Exactly solvable pieces for the spin-3/2 Heisenberg model on the Kekulé honeycomb lattice, J = (1, −1)

Spins 3/2 sit on the infinite Kekulé honeycomb lattice. Its 2D cell has six sites (A1 to A6), and A6(0,−1) is A6 shifted by (0,−1) cells. Each cell's nine bonds form two symmetry classes:
class 1, J₁ = 1: A1–A2, A1–A4, A2–A3, A3–A6, A4–A5, A5–A6 (making hexagons)
class 2, J₂ = −1: A1–A6(0,−1), A2–A5(1,−1), A3–A4(1,0) (making dimers)
H = Σ J Sᵢ·Sⱼ counts each bond once, with ħ = 1. Bound the ground-state energy per site, e.

Decimal bounds are rounded outwards (lower ones down, upper ones up). Gaps and percentages come from the printed numbers.

Let cₖ be the mean of ⟨S·S⟩ over class k. The classes have 1 and 1/2 bonds per site, so e = c₁ − (1/2)c₂. An operator inequality on a small piece, averaged over its symmetry copies, constrains c₁ and c₂ in any state. Minimizing e under such constraints gives a lower bound. A piece's sites are numbered as listed, and a sum of spins shares its letter with its quantum number.

Single bonds allow −15/4 ≤ c₁, c₂ ≤ 9/4, so e ≥ −39/8, with the optimum c = (−15/4, 9/4).

Stars.
(a) On the two-arm star {A1, A2, A4}, K = S₂+S₃ and T = S₁+K give S₁·K = (1/2)T(T+1) − (1/2)K(K+1) − 15/8, with minimum −6 at (K, T) = (3, 3/2) (next −9/2 at (2, 1/2), then −7/2 at (3, 5/2)). Its two bonds of class 1 give 2c₁ ≥ −6, which the last optimum's −15/2 violates.
By c₂ ≤ 9/4 and (a), e = (1/2)(−c₂) + (1/2)(2c₁) ≥ −9/8 − 3 = −33/8, now at c = (−3, 9/4).

Trial states give upper bounds.
Point the spins in a plane, with A1 at 0°, A2 at 165°, A3 at 0°, A4 at 165°, A5 at 0°, A6 at 165°, and turn them by 240° and 120° per cell along the two axes. Then c₁ = (9/4)cos 165° and c₂ = (9/4)cos 45°, so e ≤ −2.9688.
Put A2, A4 and A6 down and A1, A3 and A5 up, reversing with each step along the second axis. Then 6 of 6 and 1 of 3 bonds are antiparallel, so c = (−9/4, 3/4) and e ≤ −21/8 = −2.625.
On each antiparallel bond of class 1, with i up and j down, now apply exp(−2iθ SˣᵢSʸⱼ), and write s = sin θ, u = cos θ. These gates commute, and a partner of spin S shortens a site's mean spin by u^(2S). Summing 2S over a site's partners gives m = 6. With g = uᵐ⁻¹, a gated bond's ⟨S·S⟩ is multiplied by gᵢgⱼ + s(gᵢ + gⱼ), and any other's by u^(2S) for each partner that its ends don't share:
  c₁ = −(9/4)u¹⁰ − (9/2)su⁵
  c₂ = (3/4)u¹²
At s = 0.15, c ≈ (−2.6457, 0.6543) and e ≤ −2.9728.

Each row keeps the pieces above it, except in the last column. Gaps run from the exact fractions above to the −2.9728 of the gated state, relative to its magnitude.
pieces added | inequalities kept for these pieces (the strongest for each left side) | e ≥ | gap | e ≥ from these and single bonds
single bonds | 4 | −4.8750 | 64% | −4.8750
stars | 3 | −4.1250 | 39% | −4.1250
Of the inequalities kept in all rows together, two aren't printed above, as no bound in the table needs them.

So −4.1250 ≤ e ≤ −2.9728. The gated state leaves slack 1.5957 in c₂ ≤ 9/4 and 0.7086 in (a). Multiplied by 1/2 and 1/2, that is 69% and 31% of the gap of 1.1522. With e ≤ −2.9728, the inequalities above force −3.000 ≤ c₁ ≤ −1.847; c₂ ≥ −0.055.